How low can the lattice energy of rigid-ion Al₂MoS₆ be, over all crystal structures?

Ions are modelled as classical hard spheres with central point charges: Al³⁺ of radius 0.55 Å, Mo⁶⁺ of radius 0.45 Å and S²⁻ of radius 1.85 Å. Two ions that don't overlap have the energy Z_i Z_j/r, with r in Å, so the unit is e²/(4πε₀ Å), about 14.4 eV. The radii only define a model, which needn't reproduce a real compound. Bound E₀, the infimum of the Ewald energy per formula unit over all periodic arrangements with the composition Al₂MoS₆, at any density and with any cell.

Bounds are rounded outwards (lower ones down, upper ones up), and the separate crystals' energies up. Gaps come from the printed bounds, as does the final percentage saved, which is rounded up.

Onsager spreads each charge over its ion's surface. By Newton's theorem no pair energy changes, and the total with the self-energies Z²/(2R) is a nonnegative field energy. So E₀ ≥ −(18/0.55 + 36/0.45 + 24/1.85)/2 ≈ −(32.7273 + 80 + 12.973)/2 ≥ −62.9. Shells of like sign may overlap, since that only lowers their repulsion. So the cations' shells can grow by δ if the anions' shrink by δ. The best δ solves 18/(0.55 + δ)² + 36/(0.45 + δ)² = 24/(1.85 − δ)², and δ = 0.92 gives E₀ ≥ −(18/1.47 + 36/1.37 + 24/0.93)/2 ≈ −(12.2449 + 26.2774 + 25.8065)/2 ≥ −32.17.

The contact distances are Al–Al 1.1, Al–Mo 1, Al–S 2.4, Mo–Mo 0.9, Mo–S 2.3, S–S 3.7, and the radius ratios are 0.30 and 0.24. Each structure type (or its antitype) below has its free parameters tuned within a range and is shrunk until ions touch. Only the nearest shells are listed.
type | S around Al | S around Mo | touching, to 0.5% | volume (Å³) | E, at most
K₂PtCl₆ | 12 at 3.81, 12 at 6.53 | 6 at 2.62, 24 at 6.05 | S–S | 312 | −20.05
The first is Fm-3m with a = 10.77, Al at (1/4, 1/4, 1/4), Mo at (0, 0, 0), S at (0.243, 0, 0). Separate crystals, Al₂S₃ (corundum type, −9.674) + MoS₃ (ReO₃ type, −13.689), give −23.36, which is lower.
The K₂PtCl₆ type lies 12.12 above the better smearing bound. No shells overlap in it, so all of that is field energy.

More generally, replace each pair energy by a smooth h_ij(r) that is no larger beyond contact. If the matrix of Fourier transforms ĥ_ij(k) is positive semidefinite, the sum of h over all pairs and self-pairs is a sum of squares over k, so E₀ ≥ −[2h_AlAl(0) + h_MoMo(0) + 6h_SS(0)]/2. A semidefinite program takes h_ij as a Gaussian-smoothed pair energy plus a polynomial in r² times a Gaussian, and interval arithmetic verifies it. Its dual is the relaxed optimum, a set of neighbour shells (uncertified, and counted only above 0.02 neighbours) that no crystal need have. Gaps are relative to the best lattice energy found.
method | S touching Al | S touching Mo | h_AlAl(0), h_MoMo(0), h_SS(0) | lower bound | gap | seconds (per Gaussian width)
ionic radii | – | – | 16.364, 80.000, 2.162 | −62.9 | 169% | –
shifted radii | – | – | 6.122, 26.277, 4.301 | −32.17 | 38% | –
degree 3 | 3.33 | 7.4 | 4.281, 18.003, 4.276 | −26.12 | 12% | 1.0
degree 7 | 3.37 | 6.7 | 4.378, 18.376, 4.003 | −25.58 | 9.5% | 2.3
degree 15 | 3.32 | 6.64 | 4.358, 18.289, 4.005 | −25.52 | 9.2% | 5.2
Degree 23 gave no better verified bound. So −25.52 ≤ E₀ ≤ −23.36.

nearest shells | relaxed optimum | K₂PtCl₆ type
Al around Al | 0.42 at 4.72, 7.57 at 5.88 | 6 at 5.38, 12 at 7.61
Mo around Al | 3.42 at 4.63, 12.7 at 7.65 | 4 at 4.66, 12 at 8.93
S around Al | 3.32 at 2.40, 15.1 at 5.11 | 12 at 3.81, 12 at 6.53
Mo around Mo | 4.06 at 4.55, 7.56 at 5.65 | 12 at 7.61, 6 at 10.77
S around Mo | 6.64 at 2.30, 31.3 at 5.01 | 6 at 2.62, 24 at 6.05
S around S | 12.2 at 3.70, 15.3 at 5.75 | 4 at 3.70, 4 at 3.91
Without the hard cores between like charges, the bound falls to −28.83, and the optimum has S–S pairs at 2.49.

So forming Al₂MoS₆ from the separate crystals above can save at most 9.3% of their lattice energy.